Making a bootstrap see the offset charge of a loop of three Josephson junctions

Superconducting islands 1 and 2 and the ground, 0, are joined by the junctions 1–0 (area 0.75), 1–2 (flux phase π) and 2–0. A junction of the default area, 1, has capacitance C and Josephson energy 3, in units of e²/2C. H = 4(n − g)ᵀc⁻¹(n − g) + V, where c is the capacitance matrix in units of C, nⱼ = −i ∂/∂φⱼ counts Cooper pairs, with no cut-off, the offset charges are g = (0.4, 0), and
  V = −2.25 cos φ₁ − 3 cos φ₂ + 3 cos(φ₁ − φ₂).
Bound the ground energy E₀.

Bounds, including those on the charging energy, ε and the shift, are rounded outwards (lower ones down, upper ones up). Gaps and percentages come from the printed numbers.

Here c = [1.75, −1; −1, 2], so the charging energy at g = 0 is 3.2n₁² + 3.2n₁n₂ + 2.8n₂². With the offsets it is 3.2n₁² + 3.2n₁n₂ + 2.8n₂² − 2.56n₁ − 1.28n₂ + 0.512. With uⱼ = exp(iφⱼ), n − g has the same commutators as n, so squares alone can't prove more than the ground energy at g = 0. But charges are integers, which makes each of these products P nonnegative:
  n₁(n₁ − 1), n₂(n₂ − 1), (n₁ + n₂)(n₁ + n₂ − 1), (n₁ − n₂)(n₁ − n₂ − 1)

Subtracting
  0.8n₁(n₁ − 1) + 0.8(n₁ + n₂)(n₁ + n₂ − 1)
leaves the charging energy 1.6n₁² + 1.6n₁n₂ + 2n₂² − 0.96n₁ − 0.48n₂ + 0.512, which is at least 0.368 for all real n. Its offset can only raise the energy, so E₀ ≥ 0.368 + min ε, where ε is the local energy of any exp F under 1.6n₁² + 1.6n₁n₂ + 2n₂² + V. Take
  F = 0.48 cos φ₁ + 0.67 cos φ₂ − 0.67 cos(φ₁ − φ₂)
  ∂₁F = −0.48 sin φ₁ + 0.67 sin(φ₁ − φ₂)
  ∂₂F = −0.67 sin φ₂ − 0.67 sin(φ₁ − φ₂)
  ε = −1.08212 − 0.94332 cos φ₁ − 1.40272 cos φ₂ + 0.18432 cos 2φ₁ + 0.25728 cos(φ₁ + φ₂) + 1.40272 cos(φ₁ − φ₂) + 0.4489 cos 2φ₂ − 0.25728 cos(2φ₁ − φ₂) − 0.53868 cos(φ₁ − 2φ₂) + 0.4489 cos(2φ₁ − 2φ₂)
A sum of squares proves ε ≥ −2.45, so E₀ ≥ −2.082. On the charge states (−1, 1), (0, −1), (0, 0), (0, 1), (1, −1),
  H = [4.592, 0, 1.5, −1.125, 0; 0, 4.592, −1.5, 0, −1.125; 1.5, −1.5, 0.512, −1.5, 1.5; −1.125, 0, −1.5, 2.032, 0; 0, −1.125, 1.5, 0, 2.032],
and the vector (−0.18, 0.18, 1, 0.4, −0.4) gives E₀ ≤ −1.22.

Level L imposes ⟨O†O⟩ ≥ 0 on products of up to L of V's exponentials, or up to L − 1 and one charge, and ⟨O†PO⟩ ≥ 0 on products of up to L − 1. The duals are checked exactly. The gap is the distance to the best upper bound, relative to the shift E₀(g) − E₀(0) ≈ 0.359.

L | free moments | lower bound without P | with P | gap | seconds
1 | 20 | −2.32 | −2.21 | 2.1 | 0.02
2 | 98 | −1.8500 | −1.5179 | 0.15 | 0.3
3 | 248 | −1.8264 | −1.4716 | 0.017 | 6

A trial state with all |nⱼ| ≤ 15 gives E₀ ≤ −1.4656. At g = 0, the last bound without P and a similar trial state put E₀(0) in [−1.8264, −1.8249], so the shift lies in [0.3533, 0.3608]. At level 2 the heaviest term with P is about 0.99 O†PO, with P = (n₁ + n₂)(n₁ + n₂ − 1) and O ≈ 1 − 0.1u₁ − 0.1u₂ − 0.2u₂⁻¹ − 0.1u₁⁻¹ − 0.1u₁u₂⁻¹ − 0.2u₁⁻¹u₂, rounded to tenths and without any smaller terms.

kept at level 2 (selected cases) | lower bound | part of the full gain
no P | −1.8500 | 0%
only ⟨P⟩ ≥ 0 | −1.7558 | 28.4%
only single islands' P | −1.6737 | 53.1%
only P = n₁(n₁ − 1) | −1.6737 | 53.1%
only P = n₂(n₂ − 1) | −1.8500 | 0%
only P = (n₁ + n₂)(n₁ + n₂ − 1) | −1.6737 | 53.1%
everything | −1.5179 | 100%

The last optimum without P has ⟨n⟩ = g, and its least ⟨P⟩ is ⟨n₁(n₁ − 1)⟩ = −0.094, which no integer charge allows.

As the first offset varies:

g₁ | E₀, from level 2 and a trial state
0 | [−1.850, −1.824]
0.1 | [−1.835, −1.801]
0.2 | [−1.771, −1.731]
0.3 | [−1.661, −1.616]